Building a superpotential for a sum of two powers, one function at a time

In the continuum in three dimensions, H = −∇² + V(r) (ħ = 1, mass ½), with V(r) = r⁴ + √r. Bound the lowest level E with ℓ = 3 and with ℓ = 6 by factorizing H. Errors are relative to the kinetic energy.

Bounds are rounded outwards (lower ones down, upper ones up). Errors come from the printed numbers, unless stated otherwise; those marked "under" are worst cases, rounded up.

For ℓ = 3 and any φ(r), let A = d/dr − 4/r + φ. On reduced radial functions H = A†A + L, where L = V + φ′ + 8φ/r − φ², so E ≥ inf L (Barta), as A†A ≥ 0. If the solution of Au = 0 has a finite norm and energy, it gives the upper bound ⟨L⟩. Maximizing inf L is a convex problem. Of 36 candidate terms, each step adds the one that does best and can be rounded and proved in interval arithmetic, with near ties going to the shorter formula. A few of the others, picked by rank, are compared with it, using unrounded and uncertified optima. The tables give each step's bounds, L at a few radii, and the time to round and prove the lower bound. Errors are measured from the middle of the node count's interval.

1. Alone, r leaves an error of 8.5%. Using r/√(25 + r²) instead would make it 1.2 times as large, and using r/(25 + r²) instead would make it 1.4 times as large. With φ = 2.1r, L = 18.9 + √r − 4.41r² + r⁴ ≥ 15.25, tightest at r ≈ 1.5. Here u = r⁴ exp(−1.05r²).
2. Adding r e^(−0.04r²) removes 87% of the error. That gain would be 98% as large with r/√(25 + r²), under 1% with √(1 + r) and under 1% with a constant. With φ = 6.7r − 4.92r e^(−0.04r²), L = 60.3 + √r − 44.89r² + r⁴ − 44.28e^(−0.04r²) + 66.3216r²e^(−0.04r²) − 24.2064r²e^(−0.08r²) ≥ 15.99, tightest at r ≈ 1.6. Here u = r⁴ exp(−3.35r² − 61.5e^(−0.04r²)).
3. Adding 1/r removes 63% of the error. That gain would be 99.8% as large with e^(−2r), 99% with r^(1/4) and 69% with r². With φ = 6.94r − 5.2r e^(−0.04r²) + 0.0002/r, L = 0.00139996/r² + 62.457224 + √r − 48.1636r² + r⁴ − 46.79792e^(−0.04r²) + 72.592r²e^(−0.04r²) − 27.04r²e^(−0.08r²) ≥ 16.057, tightest at r ≈ 1.4.
4. Adding r e^(−0.25r²) removes 99% of the error. That gain would be 99.9% as large with r/√(25 + r²). With φ = 6.682r − 4.8106r e^(−0.04r²) + 0.007/r − 0.16833r e^(−0.25r²), L = 0.048951/r² + 60.044452 + √r − 44.649124r² + r⁴ − 43.2280516e^(−0.04r²) + 64.6737064r²e^(−0.04r²) − 23.14187236r²e^(−0.08r²) − 1.51261338e^(−0.25r²) + 2.33372712r²e^(−0.25r²) − 1.619536596r²e^(−0.29r²) − 0.0283349889r²e^(−0.5r²) ≥ 16.09677, tightest at r ≈ 0.91, 1.4 and 2.0.

A validated node count gives 16.0970250 < E < 16.0970251, with a kinetic energy near 10.0.
step | lower | error | upper | error | L(0.7) | L(1.1) | L(1.4) | L(1.7) | L(2) | time
1 | 15.25 | 8.5% | 16.25 | 1.5% | 17.82 | 16.08 | 15.28 | 15.81 | 18.67 | 20 ms
2 | 15.99 | 1.1% | 16.09773 | 0.0070% | 16.42 | 16.18 | 16.03 | 16.01 | 16.17 | 50 ms
3 | 16.057 | 0.40% | 16.09716 | 0.0013% | 16.186 | 16.093 | 16.058 | 16.105 | 16.234 | 0.1 s
4 | 16.09677 | 0.0026% | 16.09702516 | under 2×10⁻⁶% | 16.09959 | 16.09692 | 16.09678 | 16.09692 | 16.09680 | 0.2 s

Refitting without one term multiplies the final unrounded error by 440 (r), 240 (r e^(−0.04r²)), 330 (1/r) and 160 (r e^(−0.25r²)). At step 4 the dual optimum (uncertified), the lowest-energy distribution that these terms can't rule out, puts probabilities 0.201, 0.663 and 0.136 at r ≈ 0.898, 1.42 and 1.97. Its ⟨r⟩ ≈ 1.39 and ⟨V⟩ ≈ 6.05 compare with the true 1.39 and 6.05.

For ℓ = 6, L = V + φ′ + 14φ/r − φ².

1. Alone, r leaves an error of 5.8%. Using r/√(25 + r²) instead would make it 1.3 times as large, and using r/(25 + r²) instead would make it 1.5 times as large. With φ = 2.5r, L = 37.5 + √r − 6.25r² + r⁴ ≥ 29, tightest at r ≈ 1.8. Here u = r⁷ exp(−1.25r²).
2. Adding r e^(−0.04r²) removes 94% of the error. That gain would be 98% as large with r/√(25 + r²). With φ = 6.66r − 4.656r e^(−0.04r²), L = 99.9 + √r − 44.3556r² + r⁴ − 69.84e^(−0.04r²) + 62.3904r²e^(−0.04r²) − 21.678336r²e^(−0.08r²) ≥ 30.049, tightest at r ≈ 1.8. Here u = r⁷ exp(−3.33r² − 58.2e^(−0.04r²)).
3. Adding 1/r removes 75% of the error. That gain would be about as large with r e^(−4r²). With φ = 6.83r − 4.854r e^(−0.04r²) + 0.0002/r, L = 0.00259996/r² + 102.447268 + √r − 46.6489r² + r⁴ − 72.8080584e^(−0.04r²) + 66.69396r²e^(−0.04r²) − 23.561316r²e^(−0.08r²) ≥ 30.095, tightest at r ≈ 1.6.

A validated node count gives 30.1100557 < E < 30.1100558, with a kinetic energy near 19.3.
step | lower | error | upper | error | L(1) | L(1.4) | L(1.7) | L(2) | time
1 | 29 | 5.8% | 30.25 | 0.73% | 33.3 | 30.3 | 29.1 | 29.9 | 9 ms
2 | 30.049 | 0.32% | 30.11031 | 0.0013% | 30.375 | 30.155 | 30.059 | 30.074 | 70 ms
3 | 30.095 | 0.078% | 30.110067 | 0.000058% | 30.177 | 30.108 | 30.096 | 30.119 | 0.1 s

These factorizations alone put the excitation energy between 13.997 and 14.014.